Is there a bond in the 1sσ state of BLi⁷⁺?

An electron in ℝ³ has H = −½Δ − 5/r_A − 3/r_B in atomic units, with A and B fixed R apart. In ξ = (r_A+r_B)/R and η = (r_B−r_A)/R, the level that becomes 1s in the united atom, 1sσ, has axial angular momentum m = 0, no node in ξ and no node in η. With its energy E(R), does W = E + 15/R have a well, or dip under its limit at infinite R?

Bounds are rounded outwards (lower ones down, upper ones up), with R²E rounded down and distances after "good to" up. The percentage and the limit on t come from the printed numbers, and are rounded down.

At large R, 1sσ becomes A's n = 1 parabolic state with n₁ = 0, n₂ = 0, at −25/2. There W ≈ −25/2 + 12/R (uncertified), which repels at long range through the charges 3 and 4 of the fragments.

With E = −2p²/R², 2r_Ar_B(H−E) is the sum of X = −∂(ξ²−1)∂ + p²(ξ²−1) − 8Rξ on ξ > 1 and Y = −∂(1−η²)∂ + p²(1−η²) − 2Rη on |η| < 1. X's lowest eigenvalue α and Y's lowest β grow with p and cancel at the level, so 1sσ lies above a trial energy exactly when α + β > 0 there. On Laguerre and Legendre series, X and Y are diagonal plus a sum of squares. Dropping the squares beyond a cut gives exact floors under α and β, and zeroing the coefficients beyond it gives ceilings. At R = 7.06, cuts at N Laguerre and L Legendre terms give:
N | L | W ≥ | W ≤ | above −25/2?
2 | 4 | −37.94 | −5.10 | undecided
2 | 6 | −27.02 | −8.05 | undecided
2 | 8 | −16.57 | −9.87 | undecided
2 | 10 | −11.78 | −10.60 | yes
2 | 12 | −10.92 | −10.77 | yes
2 | 14 | −10.81 | −10.79 | yes

By the virial theorem the product RE falls as R grows, with slope −⟨−½Δ⟩. So a floor under E at R keeps W ≥ −25/2 inwards as far as (RE + 15)/(−25/2). From R = 8:
E(8) ≥ −12.9, so RW ≥ 8×(−12.9) + 15 = −88.2, good to 7.06.
E(7.06) ≥ −13, so RW ≥ 7.06×(−13) + 15 = −76.78, good to 6.15.
E(6.15) ≥ −13, so RW ≥ 6.15×(−13) + 15 = −64.95, good to 5.2.
E(5.2) ≥ −13.1, so RW ≥ 5.2×(−13.1) + 15 = −53.12, good to 4.25.
E(4.25) ≥ −13.3, so RW ≥ 4.25×(−13.3) + 15 = −41.525, good to 3.33.
E(3.33) ≥ −13.5, so RW ≥ 3.33×(−13.5) + 15 = −29.955, good to 2.4.
E(2.4) ≥ −13.8, so RW ≥ 2.4×(−13.8) + 15 = −18.12, good to 1.45.
E(1.45) ≥ −14.6, so RW ≥ 1.45×(−14.6) + 15 = −6.17, good to 0.5.
E(0.5) ≥ −19, so RW ≥ 0.5×(−19) + 15 = 5.5, which isn't negative.
These 9 steps (40 ms) prove W ≥ −25/2 for all R ≤ 8. They exclude neither a well above −25/2 nor one beyond 8. The 12/R alone would allow steps of 12/(25/2) ≈ 0.96; the first is 0.94, and the shortest but the last 0.91.

As the lowest level of its symmetry, 1sσ also has a concave R²E, since in lengths scaled by R it is the minimum of expectation values that are linear in R. So its chords are floors, and 5 of them (with coefficients shown rounded) do the same work:
0 to 0.5: R²E from 0 to −4.73, so W ≥ 5.54/R ≥ 11.080
0.5 to 1: R²E from −4.73 to −15.55, so W ≥ 6.09/R² − 6.64/R ≥ −0.550
1 to 2: R²E from −15.55 to −56.01, so W ≥ 24.91/R² − 25.46/R ≥ −6.506
2 to 4: R²E from −56.01 to −212.01, so W ≥ 99.99/R² − 63/R ≥ −9.924
4 to 8: R²E from −212.01 to −824.01, so W ≥ 399.99/R² − 138/R ≥ −11.903

At R = 7.06, E ≤ −12.924 lies at least 0.424 under −25/2, which is at least 19.9% of the repulsion 15/7.06. Multiplying both charges by t and dividing R by t multiplies E by t² and the repulsion by t³, so 1sσ would dip under its limit for t < 0.199.